Building the Kantorovich potential of three electrons on 6 sites of a triangular lattice

A finite lattice model has three electrons, at most one per site. Along two unit vectors at 60°, the sites are A (1,0), B (2,0), C (0,1), D (1,1), E (2,1), F (0,2):

   A B
  C D E
   F

The Coulomb pair energy 100/r is rounded to w = 100, 58, 50 at squared distances r² = 1, 3, 4. The mean occupations are ρ = A 0.8, B 0.75, C 0.35, D 0.2, E 0.25, F 0.65. A plan is a mixture of configurations (lists of occupied sites) with these means, and V is the least mean repulsion of any plan. No quantum state with these occupations has less.

The pair energies are
    B   C   D   E   F
A 100 100 100  58  58
B      58 100 100  50
C         100  50 100
D             100 100
E                  58

Given any potential u on the sites, call a configuration's repulsion minus its sum of u its net energy. If c is the lowest of the 20 net energies, averaging gives V ≥ c + Σ u_i ρ_i. Start from the Hartree potential Σ_{j≠i} w_ij ρ_j, rounded: u = A 182, B 178, C 221, D 280, E 197, F 153. The lowest is CDE, with c = 250 − 221 − 280 − 197 = −448, so V ≥ −448 + 561.15 = 113.15.

If every lowest configuration has at most k electrons in a set S, but ρ(S) > k, raising u on S by δ gains δ(ρ(S) − k), until a fuller configuration ties. Each step scans many sets for an S with a large gain. It lists the configurations that are lowest, then one that ties with them soonest and its present net energy.
1. S = AF has ρ = 1.45 but gets none from CDE. AEF has 2 there, at 174 − 182 − 197 − 153 = −358, so δ = 90/2 = 45. Now u = (227, 178, 221, 280, 197, 198), c = −448, V ≥ 178.4.
2. S = AB has ρ = 1.55 but gets at most 1 from AEF, CDE. ABF has 2 there, at 208 − 227 − 178 − 198 = −395, so δ = 53. Now u = (280, 231, 221, 280, 197, 198), c = −501, V ≥ 207.55.
3. S = BCDEF has ρ = 2.2 but gets 2 from ABF, AEF. BCD has 3 there, at 258 − 231 − 221 − 280 = −474, so δ = 27. Now u = (280, 258, 248, 307, 224, 225), c = −555, V ≥ 212.95.
4. S = AC has ρ = 1.15 but gets 1 from ABF, AEF, BCD. ACE has 2 there, at 208 − 280 − 248 − 224 = −544, so δ = 11. Now u = (291, 258, 259, 307, 224, 225), c = −566, V ≥ 214.6.

The lowest configurations can now be mixed into ρ, and such a plan attains the bound:
probability | configuration | repulsion | sum of u
0.55 | ABF | 100 + 58 + 50 = 208 | 774
0.2 | BCD | 58 + 100 + 100 = 258 | 824
0.15 | ACE | 100 + 58 + 50 = 208 | 774
0.1 | AEF | 58 + 58 + 58 = 174 | 740
Hence V = 0.55·208 + 0.2·258 + 0.15·208 + 0.1·174 = 214.6, which is 66.06 below the mean field, Σ_{i<j} w_ij ρ_i ρ_j = 280.66. Relative to that 66.06, the gap was 154% initially, 55% after step 1, 11% after step 2 and 2.5% after step 3.